A correlation in the repulsive lattice gas on the quartz net

The infinite quartz net has sites A, B and C in each cell (x,y,z). The bonds are A–B, A–B(−1,0,0), A–C(−1,0,−1), A–C(0,−1,−1), B–C, B–C(0,−1,0) and their translates, where a bare letter means cell 0. Each site holds n = 0 or 1 particles. The Boltzmann weight has a factor (3/5)^(nᵢnⱼ) for each bond and 5^nᵢ for each site. Bound ⟨nᵢnⱼ⟩ on sites A and C(0,−1,−1), averaged over the lattice's symmetries, in any periodic Gibbs state.

Bounds are rounded outwards (lower ones down, upper ones up), and the gaps between them come from the printed numbers.

Averaging over lattice symmetries keeps a state Gibbs. In a Gibbs state any finite set of free sites has Boltzmann probabilities given its boundary (the Dobrushin–Lanford–Ruelle equations), but the boundary's distribution is unknown. So any quantity's average lies between its least and greatest conditional mean, and terms that average to zero by symmetry may be added to it first. The tables give these conditional means, with one boundary state for each distinct row of means, and in each ⟨X⟩ is the wanted average.

Let site 0 = A be free, with the boundary 1 = B, 2 = B(−1,0,0), 3 = C(−1,0,−1), 4 = C(0,−1,−1). Take X = (n₀n₁ + n₀n₂ + n₀n₃ + n₀n₄)/4, Y = n₀ and V = (n₁ + n₂ + n₃ + n₄)/4. By symmetry ⟨Y⟩ = ⟨V⟩.
boundary | odds 0:1 | X | Y | V | X + (3/11)(Y − V) | X + (2/11)(Y − V)
0000 | 1:5 | 0 | 5/6 | 0 | 5/22 | 0.152
0001 | 1:3 | 3/16 | 3/4 | 1/4 | 0.324 | 0.278
0011 | 5:9 | 9/28 | 9/14 | 1/2 | 0.360 | 0.347
0111 | 25:27 | 81/208 | 27/52 | 3/4 | 0.326 | 795/2288
1111 | 125:81 | 81/206 | 81/206 | 1 | 0.228 | 0.283
X + (3/11)(Y − V) is least at 0000, so ⟨X⟩ ≥ 5/22. X + (2/11)(Y − V) is greatest at 0111, so ⟨X⟩ ≤ 795/2288.

Let sites 0 = B(−1,0,0) and 1 = A be free, with the boundary 2 = A(−1,0,0), 3 = C(−1,0,0), 4 = C(−1,−1,0), 5 = B, 6 = C(−1,0,−1), 7 = C(0,−1,−1). Take X = n₀n₁, Y = (n₀ + n₁)/2, V = (n₂ + n₃ + n₄ + n₅ + n₆ + n₇)/6 and W = (n₀n₂ + n₀n₃ + n₀n₄ + n₁n₅ + n₁n₆ + n₁n₇)/6. By symmetry ⟨Y⟩ = ⟨V⟩ and ⟨X⟩ = ⟨W⟩.
boundary | odds 00:01:10:11 | X | Y | V | W | X − (11/15)(Y − V) + (7/10)(X − W) | X − (7/45)(Y − V) − (11/46)(X − W)
000000 | 1:5:5:15 | 15/26 | 10/13 | 0 | 0 | 0.417 | 0.319
000001 | 1:3:5:9 | 1/2 | 13/18 | 1/6 | 1/9 | 0.365 | 0.321
000011 | 5:9:25:27 | 9/22 | 2/3 | 1/3 | 2/11 | 0.324 | 0.303
000111 | 25:27:125:81 | 27/86 | 157/258 | 1/2 | 9/43 | 0.308 | 0.272
001001 | 5:15:15:27 | 27/62 | 21/31 | 1/3 | 7/31 | 0.330 | 0.332
001011 | 25:45:75:81 | 81/226 | 141/226 | 1/2 | 34/113 | 0.308 | 0.325
001111 | 125:135:375:243 | 243/878 | 249/439 | 2/3 | 146/439 | 0.311 | 0.306
011011 | 125:225:225:243 | 243/818 | 234/409 | 2/3 | 156/409 | 0.3073 | 0.332
011111 | 625:675:1125:729 | 0.231 | 0.516 | 5/6 | 0.419 | 0.332 | 0.325
111111 | 3125:3375:3375:2187 | 0.18131 | 0.46112 | 1 | 0.46112 | 0.381 | 0.33205
X − (11/15)(Y − V) + (7/10)(X − W) is least at 011011, so ⟨X⟩ ≥ 0.3073. X − (7/45)(Y − V) − (11/46)(X − W) is greatest at 111111, so ⟨X⟩ ≤ 0.3321.

Using every such identity gives a linear program for the boundary states' probabilities. Each row below adds one set of free sites, which replaces any that it contains. Gaps are relative to |⟨nᵢnⱼ⟩|, which is 0.321 at the last row's midpoint.
region added | unknowns | ⟨nᵢnⱼ⟩ ≥ | ⟨nᵢnⱼ⟩ ≤ | gap | time
each single site | 7 | 0.227 | 0.348 | 38% | <0.01 s
B(−1,0,0), A | 36 | 0.308 | 0.332 | 7.5% | 0.02 s
A, B, A(1,0,0) | 136 | 0.312 | 0.329 | 5.3% | 0.04 s
C(−1,−1,0), B(−1,0,0), A | 272 | 0.315 | 0.327 | 3.7% | 0.1 s
C(−1,0,−1), B(−1,1,−1), A(0,1,−1), A | 664 | 0.316 | 0.327 | 3.4% | 0.5 s
C(0,−1,−1), B(0,−1,0), A(1,−1,0), A, B | 1,584 | 0.3185 | 0.3234 | 1.5% | 7 s
C(0,−1,−1), B(0,−1,0), C(0,−1,0), A(1,−1,0), A, B | 1,600 | 0.3194 | 0.3232 | 1.2% | 5 s

In row 4, the range is [0.208, 0.518] from one region and its own symmetries alone, [0.299, 0.333] with identities between single sites and [0.315, 0.327] with those between pairs. The largest shifts, in total variation, that each neighbour alone can cause in a site's distribution sum to as much as 4×675/5356 ≈ 0.504, so Dobrushin's criterion proves the Gibbs state unique. With the weight (3/5)^(nᵢnⱼ) changed to w^(nᵢnⱼ), row 4 gives [0.048, 0.105] at w = 1/4, [0.142, 0.183] at w = 2/5, [0.462, 0.465] at w = 3/4 and [0.545, 0.546] at w = 5/6.